Carrying a T2′ certificate to a new geometry: CrCl₂O₂²⁻ (triplet), in the valence orbitals of 6-31G

CrCl₂O₂²⁻, tetrahedral at the metal. Its nuclei are fixed at these points, in Å:
Cr −0.049 0.398 0
Cl2 0.113 −0.914 1.87
Cl3 0.113 −0.914 −1.87
O4 −1.504 1.178 0
O5 1.17 1.51 0
We keep 34 electrons in 22 localized ROHF/6-31G valence orbitals of the triplet, freeze 42 core electrons and leave out everything beyond the span of the intrinsic atomic orbitals (built on a minimal ANO-RCC basis, with no 4p shell on Cr). Filled in Hartree–Fock: 1 = σ(Cr–O4), 2 = πz(Cr–O4), 3 = σ(Cr–O5), 4 = πz(Cr–O5), 5 = s(Cl2), 6 = p(Cl2), 7 = p′(Cl2), 8 = p′′(Cl2), 9 = s(Cl3), 10 = p(Cl3), 11 = p′(Cl3), 12 = p′′(Cl3), 13 = s(O4), 14 = p(O4), 15 = s(O5), 16 = p(O5). Half filled: 17 = d(Cr), 18 = dxz(Cr). Empty: 19 = dyz(Cr), 20 = s(Cr), 21 = σ*(O4–Cr–O5), 22 = d(Cr) − sp(O4).

At each geometry H is the Hamiltonian in its own such orbitals, defined by its integrals rounded to doubles, and E₀ is its lowest triplet energy, in this finite basis and not the continuum. Energies are in millihartree, measured from −2111.78467 hartree. Hartree–Fock means the solution that our iterations reach, which need not be the lowest. Bounds are proved, rounding errors included, and other numbers are only computed. The bounds are rounded outwards, and the windows between them come from the printed numbers. A solve can stop short of its optimum, usually by under 0.1 millihartree, so two solves of the same program can differ slightly.

A lower bound L comes from a semidefinite program that writes H − L as a sum of squares, plus terms that vanish at this electron number and spin. The P, Q and G conditions supply the squares O†O in which O is a sum of terms a_p a_q (P), of terms a†_p a†_q (Q), or of terms a†_p a_q and a constant (G). The T2′ condition supplies (C + u)†(C + u) + (C + v)(C + v)†, whose three-body parts cancel. Here C is a sum of cubic terms a†_p a_q a_r, and u and v are sums of single annihilators. We take the state with S_z = S, and use the terms of T2′ that change S_z by ½. The dual program minimizes the energy over one- and two-electron density matrices that give the vanishing terms a zero mean and no allowed square a negative one. No real state need have these relaxed density matrices.

Upper bounds come from selected-CI trial states of up to about 2 million determinants. For each state we try two or more choices of orbitals and starting point, suggested by a rough solve with T2′, and keep the most promising. The number in brackets after each upper bound is the state's second-order perturbation correction, which estimates how far the bound is from the truth, unless the search has missed a lower state. Where a second-order correction has too many terms to sum, we estimate it from a random sample of them. Here Hartree–Fock gives 0.0, and E₀ ≤ −188.9 (−0.05). P, Q and G give E₀ ≥ −219.2, a window of 30.3, and adding T2′ gives E₀ ≥ −191.7, a window of 2.8.

We now move the nuclei, and try to reuse that certificate. Its coefficients refer to orbitals, so we first rotate the new Hartree–Fock orbitals, among those of equal occupation, to overlap the old ones as well as they can, comparing their coefficients on symmetrically orthogonalized atomic orbitals. The old relaxed density matrices still satisfy every condition, so their energy with the new H is a ceiling on any of these lower bounds. We try these ways.
- Unchanged: keep the old Q, G and T2′ squares, and charge each pair of electrons the lowest eigenvalue of what is left of H.
- Fixed T2′ squares: multiply their sum by θ, and solve the cheaper program for new P, Q and G squares.
- Repaired: adjust all the old coefficients by least squares until the identity holds. The first 20 steps also penalize the squares' mean at the old density matrices.
- Warm start: take some steps of an iterative solver from the old squares and density matrices, and then make the identity exact, raising the penalty on its error over 120 more steps before a final least-squares repair.
- Cold start: do the same from Hartree–Fock.

Cr–O5 goes from 1.65 Å to 1.90 Å, where the nuclei that differ from the full geometry above are at O5 1.355 1.678 0.
The least singular value of the orbitals' overlap is 0.97. Among the largest changes, the spin-averaged Fock matrix has f(3,3) going from −322 to −216, f(21,21) going from 553 to 487 and f(4,4) going from −96 to −41, and the repulsion has (4,4|19,19) going from 348 to 274, (3,3|3,3) going from 699 to 627 and (16,16|19,19) going from 337 to 273.
Hartree–Fock gives 30.9, and the ceiling is −164.8. A new trial state gives E₀ ≤ −178.5 (−0.11).
way | E₀ ≥ | window
unchanged | −63200 | about 63000
P, Q and G alone | −211.5 | 33.0
fixed T2′ squares, θ = 0.5 | −242.7 | 64.2
fixed T2′ squares, θ = 0.2 | −212.0 | 33.5
repaired | −199.2 | 20.7
warm start, 20 steps | −182.9 | 4.4
cold start, 20 steps | −194.1 | 15.6
warm start, 60 steps | −182.7 | 4.2
cold start, 60 steps | −185.7 | 7.2
converged | −182.4 | 3.9

Cr–O5 goes from 1.65 Å to 2.20 Å, where the nuclei that differ from the full geometry above are at O5 1.577 1.88 0.
The least singular value of the orbitals' overlap is 0.94. Among the largest changes, the spin-averaged Fock matrix has f(3,3) going from −322 to −128, f(21,21) going from 553 to 443 and f(4,4) going from −96 to −43, and the repulsion has (3,3|3,3) going from 699 to 536, (4,4|19,19) going from 348 to 226 and (4,4|18,18) going from 361 to 245.
Hartree–Fock gives 88.6, and the ceiling is −78.4. A new trial state gives E₀ ≤ −144.6 (−0.12).
way | E₀ ≥ | window
unchanged | −126000 | about 130000
P, Q and G alone | −181.4 | 36.8
fixed T2′ squares, θ = 0.5 | −506 | about 360
fixed T2′ squares, θ = 0.2 | −234.6 | 90.0
repaired | −239.7 | 95.1
warm start, 20 steps | −156.5 | 11.9
cold start, 20 steps | −174.4 | 29.8
warm start, 60 steps | −153.8 | 9.2
cold start, 60 steps | −160.8 | 16.2
converged | −149.9 | 5.3

Cr–O5 goes from 1.65 Å to 2.65 Å, where the nuclei that differ from the full geometry above are at O5 1.91 2.182 0.
The least singular value of the orbitals' overlap is 0.85. Among the largest changes, the spin-averaged Fock matrix has f(3,3) going from −322 to −63, f(21,21) going from 553 to 408 and f(15,15) going from −599 to −707, and the repulsion has (3,3|3,3) going from 699 to 467, (3,3|4,4) going from 581 to 383 and (17,17|21,21) going from 606 to 419.
Hartree–Fock gives 147.9, and the ceiling is 33.2. A new trial state gives E₀ ≤ −99.4 (−0.05).
way | E₀ ≥ | window
unchanged | −187000 | about 190000
P, Q and G alone | −146.1 | 46.7
fixed T2′ squares, θ = 0.5 | −1024 | about 920
fixed T2′ squares, θ = 0.2 | −317 | about 220
repaired | −280 | about 180
warm start, 20 steps | −142.8 | 43.4
cold start, 20 steps | −161.2 | 61.8
warm start, 60 steps | −132.6 | 33.2
cold start, 60 steps | −144.3 | 44.9
converged | −112.8 | 13.4